Classical Heisenberg spins on the fcc lattice, with J₁, J₃ and J₅

The infinite fcc lattice consists of the integer points (x, y, z) with x + y + z even, with metric R² = x² + y² + z². Each site has a classical unit vector S in three dimensions, and H = Σ J Sᵢ·Sⱼ, counting each pair once, with couplings labelled by symmetry class.

class | R² | example | pairs per site
1 | 2 | (0,0,0) to (1,1,0) | 6
3 | 6 | (0,0,0) to (2,1,1) | 12
5 | 10 | (0,0,0) to (3,1,0) | 12

Bound the ground-state energy per site, E₀, for (J₁, J₃, J₅) = (5, 4, 5), (−10, 4, −1), (6, −1, 1) and (10, 2, −1).

Decimal bounds are rounded outwards (lower ones down, upper ones up). Gaps come from the printed bounds.

The Luttinger–Tisza method relaxes |S| = 1 on every site to ⟨|S|²⟩ = 1 on average. The energy is then a quadratic form in Fourier modes, so E₀ ≥ min λ(k), where λ is Λ = ½ Σ J e^(ik·r), summed over the separations r. Here k·r = ux + vy + wz.
Λ = 2J₁(cos u cos v + cos u cos w + cos v cos w) + 4J₃(cos 2u cos v cos w + cos u cos 2v cos w + cos u cos v cos 2w) + 2J₅(cos 3u cos v + cos 3u cos w + cos u cos 3v + cos u cos 3w + cos 3v cos w + cos v cos 3w)

Symmetric points of the zone give:
k₁ = (0°, 0°, 0°): 6J₁ + 12J₃ + 12J₅
k₂ = (180°, 0°, 0°): −2J₁ − 4J₃ − 4J₅
k₃ = (180°, 90°, 0°): 4J₃ − 2J₁ − 4J₅
k₄ = (90°, 90°, 90°): 0

For (5, 4, 5), in terms of each class's mean C = ⟨Sᵢ·Sⱼ⟩, the energy per site is E = 30C₁ + 48C₃ + 60C₅ ≥ −138. A squared sum of the spins a, b, c, … of a cluster is never negative, and averaging it over the cluster's symmetry images constrains these means. Brackets give the classes of its pairs. Elaborate squares can do better than simple ones, but are listed only where they match the best bound from λ.
On the tetrahedron a (1,−1,0), b (0,2,0), c (−1,0,1), d (2,1,1) [ac, ad, bc, bd in class 3; ab, cd in 5], ⟨|a + b + c + d|²⟩ = 4 + 8C₃ + 4C₅, so L₁ = 1 + 2C₃ + C₅ ≥ 0.
On the tetrahedron a (0,0,0), b (3,1,0), c (3,0,1), d (0,1,1) [ad, bc in 1; ab, ac, bd, cd in 5], ⟨|a + b + c + d|²⟩ = 4 + 4C₁ + 8C₅, so L₂ = 1 + C₁ + 2C₅ ≥ 0.
On the tetrahedron a (0,0,0), b (1,1,0), c (0,−1,1), d (3,0,1) [ab, ac in 1; bc, bd in 3; ad, cd in 5], ⟨|a + b + c + d|²⟩ = 4 + 4C₁ + 4C₃ + 4C₅, so L₃ = 1 + C₁ + C₃ + C₅ ≥ 0. So E + 46 = 16L₁ + 14L₂ + 16L₃ ≥ 0.
In floating point, λ = 138, −46, −14, 0 at the symmetric points. The least found is −46, at k₂.
Collinear spins at azimuth k·r on the site at r, with k = (180°, 0°, 0°), all at polar angle 90° (as whenever none is given), have C = (−1/3, −1/3, −1/3) and E = −46. So E₀ = −46. Relative to the size of the upper bound, the gaps were 200% (bonds) and 0 (squares). The lower bound used only ⟨|S|²⟩ = 1, so it holds for every mode. The uniform mode has eigenvalue 138, so at magnetization M, E ≥ −46 + 184M², and a field h ≥ 368, which adds −hM, saturates the spins.

For (−10, 4, −1), E = −60C₁ + 48C₃ − 12C₅ ≥ −120.
On the centred triangle a (0,1,−1), b (−1,−1,0), c (0,0,0), d (1,0,1) [ac, bc, cd in 1; ab, ad, bd in 3], ⟨|a + b − c + d|²⟩ = 4 − 6C₁ + 6C₃, so L₄ = 2 − 3C₁ + 3C₃ ≥ 0.
On the tetrahedron a (0,0,0), b (1,1,0), c (−1,0,1), d (2,1,1) [ab, ac, bd in 1; ad, bc in 3; cd in 5], ⟨|a − b − c + d|²⟩ = 4 − 6C₁ + 4C₃ − 2C₅, so L₅ = 2 − 3C₁ + 2C₃ − C₅ ≥ 0. So E + 40 = 8L₄ + 12L₅ ≥ 0.
Here λ = −24, 8, 40, 0 at the symmetric points. A numerical search suggests the line k = (q, 0, 0). Along it, with t = cos q, λ = −16t³ + 32t² − 40, which is least at t = 0. The least found is −40, at k = (90°, 0°, 0°).
Coplanar spins with k = (90°, 0°, 0°) have C = (1/3, −1/3, 1/3) and E = −40. So E₀ = −40. The gaps were 200% (bonds) and 0 (squares).

For (6, −1, 1), E = 36C₁ − 12C₃ + 12C₅ ≥ −60.
On the regular tetrahedron a (0,0,0), b (1,1,0), c (1,0,1), d (0,1,1) [all pairs in class 1], ⟨|a + b + c + d|²⟩ = 4 + 12C₁, so L₆ = 1 + 3C₁ ≥ 0.
On the sites of L₁, ⟨|a + b − c − d|²⟩ = 4 − 8C₃ + 4C₅, so L₇ = 1 − 2C₃ + C₅ ≥ 0. So E + 20 = 3L₂ + 11L₆ + 6L₇ ≥ 0.
Here λ = 36, −12, −20, 0 at the symmetric points. The least found is −20, at k₃.
Coplanar spins with k = (180°, 90°, 0°) have C = (−1/3, 1/3, −1/3) and E = −20. So E₀ = −20. The gaps were 200% (bonds) and 0 (squares).

For (10, 2, −1), E = 60C₁ + 24C₃ − 12C₅ ≥ −96.
On the tetrahedron a (0,−1,−1), b (2,0,0), c (1,1,0), d (1,0,1) [bc, bd, cd in 1; ab, ac, ad in 3], ⟨|a + b + c + d|²⟩ = 4 + 6C₁ + 6C₃, so L₈ = 2 + 3C₁ + 3C₃ ≥ 0.
On a (0,0,0), b (2,0,0), c (1,1,0), d (1,3,0), e (1,0,1) [ac, ae, bc, be, ce in 1; ab, cd in a further class 2, with R² = 4; ad, bd, de in 5], L₉ = ⟨|a + b + c − d + e|²⟩ = 5 + 10C₁ − 6C₅ ≥ 0. So E + 94/3 = (16/3)L₆ + 8L₈ + 2L₉ ≥ 0.
Here λ = 72, −24, −8, 0 at the symmetric points. A numerical search suggests the line k = (q, 0, 0). Along it, with t = cos q, λ = −16t³ + 16t² + 64t + 8, which is least at t = −0.8685. The least found is −25.0337, at k = (150.3°, 0°, 0°). A grid of N steps along each reciprocal period misses at most B(2π/N)²/8, where B sums bounds on Λ's second derivatives in those phases. With B = 288, the grids N = 8, 64, 8192 (refined only where needed, in interval arithmetic) have the least λ = −24, −25.0233, −25.0336787, and so prove E₀ ≥ −46.3, −25.38, −25.0337, in 0.3 s.
Coplanar spins with k = (150.3°, 0°, 0°) have C = (−0.245754, −0.409407, 0.038554) and E ≤ −25.0336. So −25.0337 ≤ E₀ ≤ −25.0336. The gaps were 283% (bonds), 25% (squares) and 0.00040% (Luttinger–Tisza, all from the grid and rounding).